Spectral gap of a quantum graph with eight vertices and 14 wires

The wires are AC, AH, BD, BG, CG, DG, EH, FH of length 1; AB, BE, CD, CE, DF, FG of length 2. The Hamiltonian is −d²/dx², with ψ continuous and outgoing slopes that add up to zero at each vertex, so λ₁ = 0. Bound the gap λ₂. Then enclose the next levels.

Bounds are rounded outwards (lower ones down, upper ones up). Percentages and ratios come from the printed bounds.

No single cut disconnects the graph, so rearrangement compares it with a ring of the same length 20: λ₂ ≥ π²/100 ≥ 0.0986.

From above, take ψ linear on each wire, with A = 5, B = −1, C = 2, D = −7, E = 10, F = −5, G = −5, H = 5.

wire | ℓ | ∫ψ′² | ∫ψ | ∫ψ²
AB | 2 | 18 | 4 | 14
AC | 1 | 9 | 7/2 | 13
AH | 1 | 0 | 5 | 25
BD | 1 | 36 | −4 | 19
BE | 2 | 121/2 | 9 | 182/3
BG | 1 | 16 | −3 | 31/3
CD | 2 | 81/2 | −5 | 26
CE | 2 | 32 | 12 | 248/3
CG | 1 | 49 | −3/2 | 19/3
DF | 2 | 2 | −12 | 218/3
DG | 1 | 4 | −6 | 109/3
EH | 1 | 25 | 15/2 | 175/3
FG | 2 | 0 | −10 | 50
FH | 1 | 100 | 0 | 25/3
all | 20 | 392 | −1/2 | 1448/3

With its mean removed, λ₂ ≤ 392/(1448/3 − (−1/2)²/20) = 94080/115837 ≤ 0.8122.

On all such functions, ∫ψ′² − 0.81∫ψ² has the diagonal (1.42, 1.38, 1.38, 1.38, 0.65, 0.65, 2.15, 2.19) and the off-diagonals −1.135 for ℓ = 1 and −0.77 for ℓ = 2. Of its pivots 1.42, 0.962, 0.079, −28.2, 1.63, 0.391, 2.15, 0.019, one is negative, so these functions' gap exceeds 0.81. The rest of a general ψ vanishes at the vertices, adds its energy without a cross term, and costs at least π²/4. By Cauchy–Schwarz, 1/λ₂ ≤ 1/0.81 + 4/π², so λ₂ ≥ 0.6098. Dividing the wires into equal elements, the same two arguments give:

length | nodes | lower | upper | width/upper | time
1 | 14 | 0.667 | 0.716 | 6.8% | 1 ms
1/2 | 34 | 0.674 | 0.687 | 1.9% | 2 ms
1/4 | 74 | 0.6763 | 0.6793 | 0.44% | 4 ms
1/8 | 154 | 0.67669 | 0.67743 | 0.11% | 10 ms

On a wire of length ℓ, a solution of energy k² is fixed by its end values, which allows an exact count. The number of levels below k² is Σ⌊kℓ/π⌋ plus the number of negative Gaussian pivots of the vertex matrix with diagonal Σ cot kℓ and off-diagonals −1/sin kℓ.

Here every kℓ is below π, so only the pivots count.

k | pivots, A to H | count
0.82269 | 1.78, 1.14, 0.145, −25.3, 2.11, 0.413, 1.60, 0.00055 | 1
0.8227 | 1.78, 1.14, 0.145, −25.3, 2.11, 0.412, 1.60, −0.00054 | 2

The count alone gives 0.676818 ≤ λ₂ ≤ 0.676836, and its lower bound is 6.9 times the first one.

The same count encloses the next levels, here beside Friedlander's lower bound (nπ/40)² and the levels ((n − 1)π/20)² of an interval, which are no bound in general.

n | Friedlander | interval | lower | upper
3 | 0.0555 | 0.0987 | 0.8485 | 0.8486
4 | 0.0986 | 0.222 | 1.096 | 1.097
5 | 0.154 | 0.395 | 1.148 | 1.149
6 | 0.222 | 0.617 | 1.585 | 1.587
7 | 0.302 | 0.888 | 2.432 | 2.433
8 | 0.394 | 1.21 | 2.829 | 2.831
9 | 0.499 | 1.58 | 3.243 | 3.245
10 | 0.616 | 2.00 | 3.623 | 3.624
11 | 0.746 | 2.47 | 4.566 | 4.568
12 | 0.888 | 2.99 | 5.847 | 5.848